The best shape of cluster for the Kondo lattice model on the Union Jack lattice at n = 3/2

Spin-½ electrons move on an infinite two-dimensional lattice with sites A and B in each cell. Each site i also has a localized spin ½, labelled i′. Each cell's bonds, with the far end's cell offset in brackets, are of two types:
  α (half-diagonals): A–B, B–A(1,0), B–A(0,1), B–A(1,1)
  β (sides): A–A(1,0), A–A(0,1)
Coordination numbers are 8 for A, and 4 for B.

  H = −Σ_bonds t T_ij + Σ_sites J_K S_i·S_i′,

with T_ij = Σ_σ (c†_iσ c_jσ + h.c.), n_i = n_i↑ + n_i↓ and S_i the spin at i. Here t = 1 and J_K = 6. There are n = 3/2 electrons per site, or 3 per cell, and e is the ground-state energy per site.

Which of these clusters of five sites gives the highest lower bound on e? Sites are named by position, so B10 is site B of cell (1,0).
  (a) A01 B01 B10 A11 B11
  (b) B00 A01 B01 B10 A11
  (c) A00 B00 A01 B01 A11
  (d) A00 B00 A01 A10 A11

Bounds are rounded outwards (lower ones down, upper ones up). Gaps come from the printed numbers.

Averaging a ground state over the lattice's symmetries keeps its energy and gives equivalent terms equal means. So if a cluster operator h has the same total coefficient, for each type of term, as one cell of H − μ Σ n_i, then 2e − 3μ = ⟨h⟩, which is at least the lowest level λ of h over all sectors of particle number and Sᶻ. Each bound has its own best μ, and a cluster's means refer to a mixture of the lowest states of h with the right density. A cell has four α bonds and two β bonds, so with the sites numbered as listed, equal weights are:
cluster | bonds | shape | weight of a bond (α, β) | of a site (A, B)
(a) | α 12 24 34 45, β 14 | triangle, two dangling sites | 1, 2 | 1/2, 1/3
(b) | α 12 15 23 35 45, β 25 | two triangles, one dangling site | 4/5, 2 | 1/2, 1/3
(c) | α 12 23 25 34 45, β 13 35 | three triangles | 4/5, 1 | 1/3, 1/2
(d) | α 12 23 24 25, β 13 14 35 45 | four triangles | 1, 1/2 | 1/4, 1

Upper bounds come from trial states. Uncorrelated sites, filled at random so as to minimize just the on-site terms, have energy −2.25. A Fermi sea among frozen local spins (a net spin of 0.26 per site) gives e ≤ −1.7447. Separate strips holding 2/3 of the bonds, in matrix-product states of bond dimension 120, give e ≤ −2.8104. A gap is the distance from a lower bound to −2.8104, relative to the energy −2.25 + 2.8104 = 0.5604 gained over the uncorrelated sites.

Each bound is at its best μ. N lists the particle numbers in one optimal mixture, with uncertified probabilities.
cluster | equal weights | optimized weights | gap | N | seconds
(a) | −3.6027 | −3.4980 | 123% | 7 (0.36), 8 (0.64) | 1
(b) | −3.4731 | −3.4508 | 114% | 7 (0.35), 8 (0.65) | 1
(c) | −3.3475 | −3.2996 | 87% | 7 (0.60), 8 (0.40) | 3
(d) | −3.2756 | −3.2756 | 83% | 7 (0.52), 8 (0.48) | 0.8

Cluster (d) is best either way. Here a cluster with more bonds always gives the better optimized bound. Reweighting helps (a) most, by 0.1047.

The weights of (a), at μ = 5.7, round to
  h = −1.34 T_12 − 1.74 T_24 − 0.92(T_34 + T_45)/2 − 2 T_14 + 2.52 S_1·S_1′ + 3.48 S_4·S_4′ + 4.13 S_2·S_2′ + 1.87(S_3·S_3′ + S_5·S_5′)/2 − 2.65 n_1 − 3.05 n_4 − 4.29 n_2 − 1.41(n_3 + n_5)/2.
With 0, 1, 2, … electrons the lowest levels are about 0.00, −8.88, −15.39, −19.62, −21.25, −22.64, −24.00, −24.095, −24.097, −24.095, −22.80. The proved minimum gives e ≥ [−24.0966 + 5.7 × 3]/2 = −3.4983. A separate certificate, not shown, has less rounded coefficients, and its own minimum over all particle numbers gives −3.4980.

The weights of (c), at μ = 5.43, round to
  h = −0.68 T_12 − 1.26 T_23 − 0.93 T_25 − 0.66 T_34 − 0.47 T_45 − 0.9 T_13 − 1.1 T_35 + 1.66 S_1·S_1′ + 2.33 S_3·S_3′ + 2.01 S_5·S_5′ + 3.61 S_2·S_2′ + 2.39 S_4·S_4′ − 1.34 n_1 − 2.29 n_3 − 1.8 n_5 − 3.51 n_2 − 1.92 n_4.
The levels are about 0.00, −7.12, −12.07, −15.83, −18.94, −21.49, −22.64, −22.890, −22.891, −22.58, −21.72. The proved minimum gives e ≥ [−22.8908 + 5.43 × 3]/2 = −3.3004. A separate certificate with less rounded coefficients gives −3.2996.

For (d) the weights, at μ = 5.77, round to
  h = −4(T_12 + T_23 + T_24 + T_25)/4 − 2(T_13 + T_14 + T_35 + T_45)/4 + 6(S_1·S_1′ + S_3·S_3′ + S_4·S_4′ + S_5·S_5′)/4 + 6 S_2·S_2′ − 5.77(n_1 + n_3 + n_4 + n_5)/4 − 5.77 n_2.
The levels are about 0.00, −10.75, −14.70, −17.55, −19.99, −22.20, −23.35, −23.861, −23.861, −23.66, −23.08. The proved minimum gives e ≥ [−23.8614 + 5.77 × 3]/2 = −3.2757. A separate certificate with less rounded coefficients gives −3.2756.

The gap 0.4652 of (d) splits among the terms of H by the difference of their uncertified means:
term | coefficient per site | mean in the bound | in the best trial state | part of the gap
T_ij on α bonds | −2 | 0.4233 | 0.2512 | 0.3442
T_ij on β bonds | −1 | 0.3444 | 0.1230 | 0.2214
S_i·S_i′ on A | 3 | −0.3271 | −0.4373 | −0.3306
S_i·S_i′ on B | 3 | −0.3678 | −0.2910 | 0.2304
These approximate parts add up to 0.4654.

Two shapes can share H, each adding its own λ. Pairing (d) with (c) gives −3.2678. No other pair was tried.

Result: −3.2678 ≤ e ≤ −2.8104, a gap of 82%. The lower bound comes from pairing (d) with (c), by a separate certificate that is not shown.

With J_K tripled, the optimized bounds become (a) −7.7886, (b) −7.7625, (c) −7.6819 and (d) −7.6640, so the lead is unchanged.